Completing the square for a hindered plane rotor

(a) A plane rotor has H = −d²/dθ² + V with V = −(1/2) cos θ − (1/4) cos 2θ, on 2π-periodic functions and in units of its rotational constant. E₀ is its lowest energy. Bound E₀ from below by factorizing H, and from above by a trial state.
(b) As in (a), with V = −(1/2) cos θ − cos 2θ.

Bounds are rounded outwards (lower ones down, upper ones up). Gaps, and the percentages by which bounds miss, come from the rounded numbers as printed.

(a) The ground state has no node, so work among states even in θ. With c = cos θ ∈ [−1, 1], V = −c²/2 − c/2 + 1/4.

For real W(θ), integrating ‖ψ′ + Wψ‖² by parts gives H = A†A + U, with A = d/dθ + W and U = V + W′ − W². As A†A ≥ 0, E₀ ≥ inf U, and a number lies under U if the difference can be written with no negative term.

With W = a sin θ, U = (a² − 1/2)c² + (a − 1/2)c + 1/4 − a², and inf U is largest near a = 0.500. For W = (1/2) sin θ,
  W′ = c/2 and W² = 1/4 − c²/4
  U = −c²/4
  U + 1/4 = 1/4 − c²/4 = (1/4)(1 − c²) ≥ 0
so E₀ ≥ −1/4 = −0.25.

With W = (bc + a) sin θ, U = b²c⁴ + 2abc³ + (a² − b² + 2b − 1/2)c² + (−2ab + a − 1/2)c − a² − b + 1/4, and inf U is largest near a = 0.507 and b = 0.0961. For W = (c/10 + 1/2) sin θ,
  W′ = c²/5 + c/2 − 1/10 and W² = −c⁴/100 − c³/10 − 6c²/25 + c/10 + 1/4
  U = c⁴/100 + c³/10 − 3c²/50 − c/10 − 1/10
  U + 33/200 = c⁴/100 + c³/10 − 3c²/50 − c/10 + 13/200 = (c − 3/4)²[(c + 1)(c/100 + 21/200) + 3/1600] + (5/1024 − 7c/1600) ≥ 0
so E₀ ≥ −33/200 = −0.165.

Upper bound. The mean energy of any trial state is at least E₀. Take ψ = 1 + c/2, so that ψ′ = −(1/2) sin θ. Averaging over the normalized measure, ⟨cⁿ⁺²⟩/⟨cⁿ⟩ = (n + 1)/(n + 2) and odd moments vanish, so ⟨c²⟩ = 1/2 and ⟨c⁴⟩ = 3/8. Then
  norm = ⟨c²/4 + c + 1⟩ = 1/8 + 1 = 9/8
  kinetic = ⟨−c²/4 + 1/4⟩ = −1/8 + 1/4 = 1/8
  potential = ⟨−c⁴/8 − 5c³/8 − 15c²/16 − c/4 + 1/4⟩ = −3/64 − 15/32 + 1/4 = −17/64
and E₀ ≤ (1/8 − 17/64)/(9/8) = −1/8 = −0.125.

A more flexible state does better. Take ψ = 1 + 9c/16 + 3c²/16, so that ψ′ = (−3c/8 − 9/16) sin θ. With ⟨c⁶⟩ = 5/16 as well,
  norm = ⟨9c⁴/256 + 27c³/128 + 177c²/256 + 9c/8 + 1⟩ = 27/2048 + 177/512 + 1 = 2783/2048
  kinetic = ⟨−9c⁴/64 − 27c³/64 − 45c²/256 + 27c/64 + 81/256⟩ = −27/512 − 45/512 + 81/256 = 45/256
  potential = ⟨−9c⁶/512 − 63c⁵/512 − 453c⁴/1024 − 219c³/256 − 911c²/1024 − 7c/32 + 1/4⟩ = −45/8192 − 1359/8192 − 911/2048 + 1/4 = −375/1024
and E₀ ≤ (45/256 − 375/1024)/(2783/2048) = −390/2783 < −0.1401.

So −0.1650 ≤ E₀ ≤ −0.1401, a gap of 4.1% of the zero-point energy (0.609). Numerically (uncertified) E₀ ≈ −0.14057. On the same scale the lower bounds −0.2500 and −0.1650 miss it by 18% and 4.0%, and the upper bounds −0.1250 and −0.1401 by 2.6% and 0.077%. In the numerical state, and for the last W, ⟨A†A⟩ makes up 1% of E₀ + 33/200 and ⟨U + 33/200⟩ the other 99%.

(b) With c = cos θ ∈ [−1, 1], V = −2c² − c/2 + 1.

With W = ac sin θ, U = a²c⁴ + (−a² + 2a − 2)c² − c/2 + 1 − a, and inf U is largest near a = 0.962. For W = c sin θ,
  W′ = 2c² − 1 and W² = c² − c⁴
  U = c⁴ − c² − c/2
  U + 19/30 = c⁴ − c² − c/2 + 19/30 = (c² − 2/3)² + (1/3)(c − 3/4)² + 1/720 ≥ 0
so E₀ ≥ −19/30 > −0.634.

With W = (bc + a) sin θ, U = b²c⁴ + 2abc³ + (a² − b² + 2b − 2)c² + (−2ab + a − 1/2)c − a² − b + 1, and inf U is largest near a = 0.536 and b = 0.585. For W = (5c/8 + 1/2) sin θ,
  W′ = 5c²/4 + c/2 − 5/8 and W² = −25c⁴/64 − 5c³/8 + 9c²/64 + 5c/8 + 1/4
  U = 25c⁴/64 + 5c³/8 − 57c²/64 − 5c/8 + 1/8
  U + 19/40 = 25c⁴/64 + 5c³/8 − 57c²/64 − 5c/8 + 3/5 = (c − 4/5)²(c + 1)(25c/64 + 55/64) + (1/20)(1 − c) ≥ 0
so E₀ ≥ −19/40 = −0.475.

Upper bound. Take ψ = 1 + c, so that ψ′ = −sin θ. Averaging over the normalized measure, ⟨cⁿ⁺²⟩/⟨cⁿ⟩ = (n + 1)/(n + 2) and odd moments vanish, so ⟨c²⟩ = 1/2 and ⟨c⁴⟩ = 3/8. Then
  norm = ⟨c² + 2c + 1⟩ = 1/2 + 1 = 3/2
  kinetic = ⟨−c² + 1⟩ = −1/2 + 1 = 1/2
  potential = ⟨−2c⁴ − 9c³/2 − 2c² + 3c/2 + 1⟩ = −3/4 − 1 + 1 = −3/4
and E₀ ≤ (1/2 − 3/4)/(3/2) = −1/6 < −0.166.

A more flexible state does better. Take ψ = 1 + c + 2c²/3, so that ψ′ = (−4c/3 − 1) sin θ. With ⟨c⁶⟩ = 5/16 as well,
  norm = ⟨4c⁴/9 + 4c³/3 + 7c²/3 + 2c + 1⟩ = 1/6 + 7/6 + 1 = 7/3
  kinetic = ⟨−16c⁴/9 − 8c³/3 + 7c²/9 + 8c/3 + 1⟩ = −2/3 + 7/18 + 1 = 13/18
  potential = ⟨−8c⁶/9 − 26c⁵/9 − 44c⁴/9 − 23c³/6 − 2c²/3 + 3c/2 + 1⟩ = −5/18 − 11/6 − 1/3 + 1 = −13/9
and E₀ ≤ (13/18 − 13/9)/(7/3) = −13/42 < −0.309.

So −0.475 ≤ E₀ ≤ −0.309, a gap of 14% of the zero-point energy (1.18). Numerically (uncertified) E₀ ≈ −0.3194. On the same scale the lower bounds −0.634 and −0.475 miss it by 27% and 13%, and the upper bounds −0.166 and −0.309 by 13% and 0.88%. In the numerical state, and for the last W, ⟨A†A⟩ makes up 10% of E₀ + 19/40 and ⟨U + 19/40⟩ the other 90%.